Weighted clusters for a Kitaev–Heisenberg-type model on the hyperhoneycomb lattice, K = (−1, −1), J = −0.1

Spins 1/2 with Pauli matrices σ = (X, Y, Z) sit on the infinite hyperhoneycomb lattice (the three-coordinated net (10,3)-b). Its 3D cell has four sites (A1 to A4), and A4(1,0,−1) is A4 shifted by (1,0,−1) cells. Each cell's six bonds form two symmetry classes:
class 1, K₁ = −1: x-bonds A1–A4, A2–A3 (making dimers)
class 2, K₂ = −1: y-bonds A1–A2, A3–A4(1,0,−1); z-bonds A1–A2(0,1,0), A3–A4(0,0,−1) (making chains)
H = Σ K σᵞᵢσᵞⱼ + J Σ σᵢ·σⱼ counts each bond once, with J = −0.1. Here γ is the bond's own axis. Bound the ground-state energy per site, e.

Bounds are rounded outwards (lower ones down, upper ones up). Unless stated otherwise, gaps and percentages come from the printed numbers.

Let k₁, k₂ be the means of ⟨σᵞσᵞ⟩ over each class and c₁, c₂ those of ⟨σ·σ⟩ over each class. Then e = −0.5 k₁ − k₂ − 0.05 c₁ − 0.1 c₂. A symmetry that permutes the bonds' axes permutes X, Y and Z with them, by a rotation that includes time reversal if the permutation is odd. One bond is diagonal in Bell states, with levels 1.3, 0.9, −1.1, −1.1. Term by term, e ≥ −(3/2) × 1.1 = −1.6500.

Any state bounds e from above. These repeat a unit along the given cell vectors, perhaps with commuting or disjoint gates on top, so that interval arithmetic can evaluate them on the infinite lattice.
optimized unit | repeated by | e ≤
four unentangled spins | (1,0,0) (0,1,0) (0,0,1) | −0.65 + 10⁻⁶
four spins with 6 commuting gates exp(−iθSᶻSᶻ), one a bond, in local axes | (1,0,0) (0,1,0) (0,0,1) | −0.8397
one 16-site cluster | (2,0,−1) (1,1,0) (1,−1,1) | −0.8269
one 16-site cluster joined by four 4-site gates | (2,0,−1) (1,1,0) (1,−1,1) | −0.8544

For Anderson's cluster bound, spread one cell's total couplings, −2 for k₁, −4 for k₂, −0.2 for c₁ and −0.4 for c₂, over the matching terms in a cluster, to make an operator W. Averaged over its symmetry copies, ⟨W⟩ = 4e in the ground state, so e ≥ λ/4 for its lowest eigenvalue λ. The weights can be tuned, and other terms added with weights that cancel over equivalent places, since neither changes that average. These are five of 34 clusters tried with tuned weights, each the best trade-off of bound and simplicity in its size range, except IV, picked as a weaker contrast:
I, a class-2 bond with its four neighbours: A1, A2, A3, A4, A1(0,−1,0), A2(0,1,0)
II, A1 with its three neighbours and four further sites: A1, A4, A2, A2(0,1,0), A3, A3(0,1,0), A1(0,1,0), A1(0,−1,0)
III, A1 with its three neighbours and six further sites: A1, A4, A2, A2(0,1,0), A3, A3(0,1,0), A3(0,0,1), A3(−1,0,1), A1(0,1,0), A1(0,−1,0)
IV, a class-1 bond with its four neighbours and four further sites: A1, A4, A2, A2(0,1,0), A3(0,0,1), A3(−1,0,1), A1(0,1,0), A1(0,−1,0), A4(1,0,0), A4(−1,0,0)
V, A1 with its three neighbours and eight further sites: A1, A4, A2, A2(0,1,0), A3, A3(0,1,0), A3(0,0,1), A3(−1,0,1), A1(0,1,0), A1(0,−1,0), A4(1,0,0), A4(−1,0,0)

The table has certified lower bounds on e, with the number of free weights in brackets. The gap is from a row's best bound to the best trial state's energy, relative to that energy's magnitude, 0.8544.
cluster | sites | bonds by class | equal weights | tuned weights | added pair terms | added four-site terms | gap | seconds
I | 6 | 2+3 | −1.0233 | −0.9743 (2) | −0.9682 (9) | −0.9682 (19) | 13% | 0.4
II | 8 | 3+4 | −0.9993 | −0.9610 (4) | −0.9512 (20) | not run | 11% | 0.8
III | 10 | 3+6 | −0.9652 | −0.9309 (6) | −0.9146 (30) | not run | 7.0% | 3
IV | 10 | 1+8 | −1.1615 | −0.9678 (2) | −0.9614 (7) | not run | 13% | 0.8
V | 12 | 3+8 | −1.0462 | −0.9292 (8) | −0.9136 (52) | not run | 6.9% | 44
On V, tuned weights close 61% of the gap from −1.0462 and added pair terms 8.1%. The 8 sites of II beat the 10 of IV by 0.0102.

Number the sites of III from 1 to 10. Each row's terms share its weight evenly.
for | terms | equal weight | mean in a ground state of that W | tuned weight
k₁ | 1–2 | −2/3 | 0.426 | −1.2
k₁ | 3–5, 4–6 | −4/3 | 0.628 | −0.8
k₂ | 1–3, 1–4 | −4/3 | 0.426 | −2.4
k₂ | 2–7, 2–8 | −4/3 | 0.628 | −0.8
k₂ | 3–10, 4–9 | −4/3 | 0.628 | −0.8
c₁ | 1–2 | −1/15 | 0.746 | −0.1
c₁ | 3–5, 4–6 | −2/15 | 0.866 | −0.1
c₂ | 1–3, 1–4 | −2/15 | 0.746 | −0.2
c₂ | 2–7, 2–8 | −2/15 | 0.866 | −0.1
c₂ | 3–10, 4–9 | −2/15 | 0.866 | −0.1
Equal weights let k₂ be 0.426 on 1–3 but 0.628 on the equivalent 2–7. Tuning gives these two terms the weights −1.2 and −0.40, and both means become 0.544 in a mixture of the tuned W's lowest states. With these rounded weights, interval Cholesky factorization proves W ≥ −3.7239, so e ≥ −0.9310. The table's −0.9309 comes from a separate certificate, with the weights tuned to seven decimals.

That optimum still tells apart operators that the lattice makes equivalent. Added terms equalize the sets (a), (b) and (c) in turn, each the best of up to four tried, using nine of the 24 further free weights.
set | added terms | mean just before its turn | weight
(a) | Y₁Y₆, Z₁Z₅ | 0.011 | 0.004
(a) | Y₁Y₇, Z₁Z₈ | 0.011 | 0
(a) | Y₂Y₄, Z₂Z₃ | 0.170 | −0.006
(a) | Y₅Y₁₀, Z₆Z₉ | −0.098 | 0.002
(b) | Y₁Y₉, Z₁Z₁₀ | 0.289 | 0.309
(b) | Y₁Y₁₀, Z₁Z₉ | 0.183 | −0.004
(b) | Y₃Y₄, Z₃Z₄ | 0.142 | −0.305
(b) | Y₇Y₈, Z₇Z₈ | 0.575 | 0
(c) | Y₁Y₅, Z₁Z₆ | 0.169 | 0.025
(c) | Y₁Y₈, Z₁Z₇ | 0.345 | 0.168
(c) | Y₂Y₃, Z₂Z₄ | 0.188 | −0.21
(c) | Y₆Y₉, Z₅Z₁₀ | 0.330 | 0.017
The ten earlier weights are now −1.02, −0.98, −2.132, −0.916, −0.952, −0.147, −0.053, −0.388, −0.008, −0.004. With this rounding, W ≥ −3.6785, so e ≥ −0.9197, a gain of 0.0113. With unrounded weights, the three steps bring 13%, 49% and 38% of the gain. The table's −0.9146 comes from a separate certificate, with all 30 free weights tuned to seven decimals.

The best lower bound is the table's entry for V with added pair terms, whose certificate isn't printed. So −0.9136 ≤ e ≤ −0.8544, which is 0.2044 to 0.2636 below the unentangled state's −0.65. Diagonalizing 16 sites with periods (2,0,0) (1,0,−1) (0,2,0) gives an uncertified −0.9297, which the lower bound rules out for the infinite lattice.
uncertified mean | optimum of cluster V | best trial state | difference × coefficient in e
k₁ | 0.5436 | 0.4024 | 0.0706
k₂ | 0.5392 | 0.5361 | 0.0031
c₁ | 0.7034 | 0.8269 | −0.0062
c₂ | 0.6736 | 0.7575 | −0.0084
The last column adds up to 0.0591, which differs from cluster V's gap of 0.0592 owing to rounding.

Retuning cluster III, without added terms, at other values of J gives these bounds, beside its uncertified means:
J | e ≥ | k₁ | k₂ | c₁ | c₂
−0.7 | −1.7060 | 0.49 | 0.49 | 0.92 | 0.92
−0.5 | −1.4338 | 0.51 | 0.51 | 0.89 | 0.89
−0.3 | −1.1728 | 0.53 | 0.53 | 0.84 | 0.84
0.1 | −0.7678 | 0.54 | 0.54 | 0.31 | 0.31
0.3 | −0.7102 | 0.49 | 0.49 | 0.05 | 0.05
0.7 | −0.9424 | −0.18 | −0.18 | −1.15 | −1.16
Used as a trial state at another J, the original ground state has energy e + (0.5 c₁ + c₂)(J + 0.1), which can't be below that row's bound. Since e ≤ −0.8544, J = 0.1 gives 0.5 c₁ + c₂ ≥ (−0.7678 + 0.8544)/0.2 ≥ 0.433 and J = −0.7 gives 0.5 c₁ + c₂ ≤ (−1.7060 + 0.8544)/(−0.6) ≤ 1.420.